Torsional levels of propargyl mercaptan

Let φ be the C–C–S–H dihedral angle of propargyl mercaptan (SMILES C#CCS). In cm⁻¹, on 2π-periodic functions,

H = −F d²/dφ² + V, F = 10.1, V = 347 − 163 cos φ + 23 cos 2φ + 250 cos 3φ + 4 cos 4φ + 4 cos 5φ.

V was fitted to MP2/def2-TZVPP energies along a relaxed scan (rms error 2 cm⁻¹), and F to the inverse reduced moment of inertia; the rounded numbers define H. Let E₀ < E₁ < … be the levels whose states are even in φ. Bound the ground level E₀ and the spacings above it, and find what they prove about the shape of propargyl mercaptan. All claims are about this model, not about experiment.

Bounds, including derived ones, the tabulated min U and any figure marked "at least", are rounded outwards (lower ones down, upper ones up). Percentages come from the printed numbers.

Between 0° and 180°, V peaks at 0° (465.0) and 125° (670.7). The well at 57° has V = 0.29 and V″ = 2363.8, so its harmonic quantum is √(2·10.1·2363.8) = 218.51 and its harmonic ground level 109.55. The well at 180° has V = 283.00 and V″ = 2031.0, so its harmonic quantum is √(2·10.1·2031.0) = 202.55 and its harmonic ground level 384.28.

For any S(φ), Barta's inequality with exp S gives E₀ ≥ min U, where U = V − 10.1(S″ + S′²). A cosine series S makes U a polynomial in cos φ, whose minimum is checked by Sturm's theorem.

S = 4.7 cos φ − 2 cos 2φ gives U ≈ 154.6 + 74.3 cos φ + 53.8 cos 2φ + 60.1 cos 3φ + 84.8 cos 4φ + 4.0 cos 5φ, with the minima 56.0 at 54° and 60.8 at 138°.

S = 1.113 cos φ − 0.154 cos 2φ − 0.99 cos 3φ gives a U with the minima 92.9 at 46°, 92.8 at 72° and 356 at 180°.

S = 4.152 cos φ − 2.094 cos 2φ − 0.216 cos 3φ − 0.209 cos 4φ gives a U with the minima 95.90 at 45°, 95.94 at 70° and 96.02 at 155°.

cosines in S | best min U found | distance to the upper bound 103.650271, relative to the zero-point energy 103 | time
1 | 0.2 | 100% | 60 ms
2 | 55.9 | 46% | 90 ms
3 | 92.8 | 11% | 100 ms
4 | 95.9 | 7.5% | 200 ms
6 | 101.2 | 2.4% | 300 ms
8 | 102.67 | 0.95% | 500 ms
12 | 103.34 | 0.30% | 800 ms

Excited levels need another argument. Keep cos mφ for m ≤ M. Within the omitted waves H ≥ 10.1m², and only the first 5 of them couple back, so a finite matrix bounds every level from below. That floor passes E₂ only from m ≈ √(377.1/10.1) = 6.1. The upper ends are Ritz values, and the results after this table use M = 20. Rows that would repeat the one above are left out.

M | E₀ | E₂ | time
4 | [93, 115] | [306, 397] | 7 ms
8 | [103.52, 103.97] | [377.04, 377.25] | 7 ms
12 | [103.65014, 103.65086] | [377.13896, 377.13921] | 10 ms
16 | [103.650270, 103.650271] | [377.139021, 377.139022] | 10 ms

In this table Barta's bound with 4 cosines is passed at M = 8. The lowest harmonic level, 109.55, is too high by at least 5.8.

With E₁ in [294.3895, 294.3896], the spacing E₁ − E₀ is 190.73 to 190.74. The same truncation works in the other sector, where the bounds are subtracted before rounding. Among sin mφ, the lowest level is 0.18178 to 0.18179 above E₀. E₀ is about 361.3 below the lowest peak, at 0°.

Which levels belong to the well at 180°? A Ritz vector's residual, over the certified distance to the neighbouring levels, bounds the error in any probability (Davis–Kahan), here by 2×10⁻⁵. The weights from 125° to 180°, with its symmetric images, are:

level | energy | weight
E₀ | [103.650270, 103.650271] | ≤ 0.001
E₁ | [294.3895, 294.3896] | ≤ 0.001
E₂ | [377.139021, 377.139022] | ≥ 0.999

So E₂ is the first of these levels to lie mostly in that range, and it is below the well's rim, 670.7. That conformer of propargyl mercaptan is 273.48 to 273.49 cm⁻¹ above the ground level. Against the well at 57°, the minima alone would say 282.71, and the harmonic levels 274.73.

Gaps and ratios use the printed bounds unless stated. Intermediate decimals and uncertified values are each rounded from full precision, but the harmonic levels and the differences between wells use the printed ones.